Ground-state energy of a 2:1:1 mixture of point ions with Z = 3, 4 and 8 in 2 dimensions

Classical point ions of the species P, Q and R, with charges Z = 3, 4 and 8, fill a plane in the proportions 2:1:1. The pair energy is Z_i Z_j/r. A rigid background of charge density −1 neutralizes them, so a formula unit takes the area 18. Bound E₀, the infimum of the energy per formula unit P₂QR over all periodic arrangements, with any cell.

Bounds are rounded outwards (lower ones down, upper ones up) after allowing for numerical error, which can move even a round value. Gaps and other differences come from the printed bounds.

Write 1/r = ∫ exp(−τr²) dτ/√(πτ). Each Gaussian is nonnegative and so is its transform, so it contributes at least the larger of 0 and ½[18π/τ − 98], from the mean density and ΣZ² = 98, before the background removes the first term. They cross at τ = (9/49)π. Integrating gives Onsager's smearing bound, E₀ ≥ −2 × 98 × √(9/49) ≥ −84.01.

Neutral crystals can coexist as thick slabs, and their energies add. The table gives Ewald energies per particle. It has the pure crystals and the best compounds tried (overall or for this composition), whose free parameters are tuned within a range.
formula | structure type | if unmixed | change | value, at most
P | triangular | – | – | −10.187138
Q | triangular | – | – | −15.684126
R | triangular | – | – | −44.361408
PR | checkerboard | −27.274273 | −0.033 | −27.306780
PQR | three-sublattice | −23.410891 | −0.0060 | −23.416858
PR₂ | double rows (b/a = 3.92) | −32.969985 | −0.018 | −32.987872
P₂R | double rows (b/a = 2.71) | −21.578561 | −0.060 | −21.638219
P₂R | centred honeycomb | −21.578561 | −0.031 | −21.609722
Q₂R | centred honeycomb | −25.243220 | −0.0089 | −25.252107
P₄R | squares in squares | −17.021992 | −0.054 | −17.076155
The lowest combination with the right composition is Q + P₂R, with E ≤ −80.5987. Here P₂R is c2mm with a = 3.217 and b/a = 2.706, P at (0, 0.299), R at (0, 0).

More generally, replace each pair energy by a smooth h_ij(r) that is no larger. If the matrix of Fourier transforms ĥ_ij(k) is positive semidefinite, the sum of h over all pairs and self-pairs is a sum of squares over k, so keeping k = 0 alone gives E₀ ≥ [Σ n_i n_j ∫(h_ij − v_ij)/18 − Σ n_i h_ii(0)]/2, where n = 2, 1, 1 and v_ij is the true pair energy. A semidefinite program takes h_ij as a Gaussian-smoothed pair energy plus a polynomial in r² times a Gaussian, and interval arithmetic verifies it. Its dual is the relaxed optimum, a set of neighbour shells (uncertified, and counted only above 0.02 neighbours) that no crystal need have. The table has the nearest shell of the pairs with R. Gaps are relative to the size of the upper bound.
method | R around P | R around Q | R around R | lower bound | gap | seconds (per Gaussian width)
Gaussians | – | – | – | −84.01 | 4.2% | –
degree 3 | 2.93 at 2.54 | 1.86 at 2.71 | – | −80.885 | 0.36% | 0.4
degree 7 | 2.64 at 2.45 | 2.49 at 2.59 | 0.021 at 3.10 | −80.709 | 0.14% | 0.7
degree 15 | 2.65 at 2.43 | 2.29 at 2.58 | 5.88 at 4.49 | −80.6985 | 0.12% | 1.1
degree 25 | 2.65 at 2.43 | 2.29 at 2.58 | 5.86 at 4.49 | −80.6983 | 0.12% | 2.8
So −80.6983 ≤ E₀ ≤ −80.5987. For comparison, Q has 6 Q around Q at 2.15; P₂R has 2 P around P at 1.82, 2 R around P at 2.38 and 2 R around R at 3.22.

Do the species mix? For one species with Z = 1 at density 1, the same method proves an energy ε of at least −1.9605158 per particle. By scaling, a fully separated state, whatever its crystals, has E ≥ Σ n Z^(3/2) ε ≥ −80.4199, and the pure crystals above give E ≤ −80.4198. The combination above is lower, so mixing saves between 0.1788 and 0.2785 per formula unit.